Casimir inequalities for a spin-½ Heisenberg branched chain with five sites and three pendant spins per cell

Each cell n ∈ ℤ has spins aₙ, bₙ, cₙ, dₙ and fₙ of length ½ (ħ = 1), and

H = Σₙ [aₙ·bₙ + aₙ·dₙ + dₙ·aₙ₊₁ + cₙ·dₙ + dₙ·fₙ].

Bound the ground-state energy per cell, e, in exact rationals by adding angular momenta.

Bounds and percentage ranges are rounded outwards (lower ends down, upper ends up). The gap and percentages come from the printed bounds.

Averaged over n, let x = ⟨aₙ·bₙ⟩, y = ⟨aₙ·dₙ + dₙ·aₙ₊₁⟩/2 and z = ⟨cₙ·dₙ + dₙ·fₙ⟩/2, so that e = x + 2y + 2z. A block here is two groups of spins, with one coupling inside each and one between them. The pairs in a group of total length A add up to [A(A + 1) − Σs(s + 1)]/2, and groups of lengths A ≥ B have a scalar product in [−B(A + 1), AB]. A block's lowest level, averaged over its images under the lattice's symmetries, is a linear inequality on the means, and a linear program combines these.

Single bonds give x ≥ −3/4, y ≥ −3/4 and z ≥ −3/4, so e ≥ −3/4 − 3/2 − 3/2 = −15/4 = −3.75.

Blocks of three spins:
- a₁·(b₁ + d₁) ≥ −½×(1 + 1), so x + y ≥ −1 (the last optimum had −3/2).
- d₁·(f₁ + a₂) ≥ −½×(1 + 1), so y + z ≥ −1 (was −3/2).
- d₁·(c₁ + f₁) ≥ −½×(1 + 1), so z ≥ −1/2 (was −3/4).
Then e = (x + y) + (y + z) + z ≥ −1 − 1 − 1/2 = −5/2 = −2.5. An optimal point is x = −1/2, y = −1/2, z = −1/2.

Blocks of four spins:
- a₂·(d₁ + b₂ + d₂) ≥ −½×(3/2 + 1), so x + 2y ≥ −5/4 (was −3/2).
Then e = (x + 2y) + 2z ≥ −5/4 − 1 = −9/4 = −2.25. An optimal point is x = −3/4, y = −1/4, z = −1/2. Such blocks of five or six gain nothing in x, y and z alone.

All two-group blocks of up to six among seven consecutive spins (ordered a₁, b₁, c₁, d₁, f₁, a₂, …), with 16 unknowns, stay at −9/4.

From above, take products of blocks in which two groups at full length are coupled to their least total spin. The projection theorem gives the moments, and a bond between blocks has their product. Periods of 1 and 2 cells were searched.
- Single spins, repeated every cell: point a₁, c₁, f₁ up and b₁, d₁ down. Then x = −1/4, y = −1/4 and z = −1/4, so e ≤ −5/4 = −1.25.
- Pairs, repeated every cell: couple a₁ with b₁ to a singlet, so that ⟨a₁·b₁⟩ = −3/4; likewise d₁ with f₁; point c₁ up. Then x = −3/4, y = 0 and z = (0 − 3/4)/2 = −3/8, so e ≤ −3/2 = −1.5.
- Up to five spins, repeated every cell: couple a₁ with b₁ to a singlet, so that ⟨a₁·b₁⟩ = −3/4; couple c₁ + f₁ (spin 1) with d₁ to total spin ½, pointing up, so that, for example, ⟨c₁·d₁⟩ = −1/2, ⟨cᶻ₁⟩ = 1/3 and ⟨dᶻ₁⟩ = −1/6. Then x = −3/4, y = 0 and z = −1/2, so e ≤ −7/4 = −1.75.

Numerically, locally translation-invariant density matrices on 11 spins certify e ≥ −1.9716 (0.9 s for the best cluster tried), and a matrix-product state of bond dimension 32 certifies e ≤ −1.9656 (0.6 s). The gap between the rational bounds −9/4 and −7/4 is 0.500, about 25% of |e| ≈ 1.9656. By the numerical bounds, the rational lower bound's own error is 55 to 57% of that gap.

The matrix-product state has x = −0.632, y = −0.218 and z = −0.449 (uncertified). Its excess over −9/4 is the sum of each inequality's slack times its multiplier:

inequality | slack | multiplier | product
x + 2y ≥ −5/4 | 0.182 | 1 | 0.182
z ≥ −1/2 | 0.051 | 2 | 0.102

These products, from the rounded means, add up to 0.284.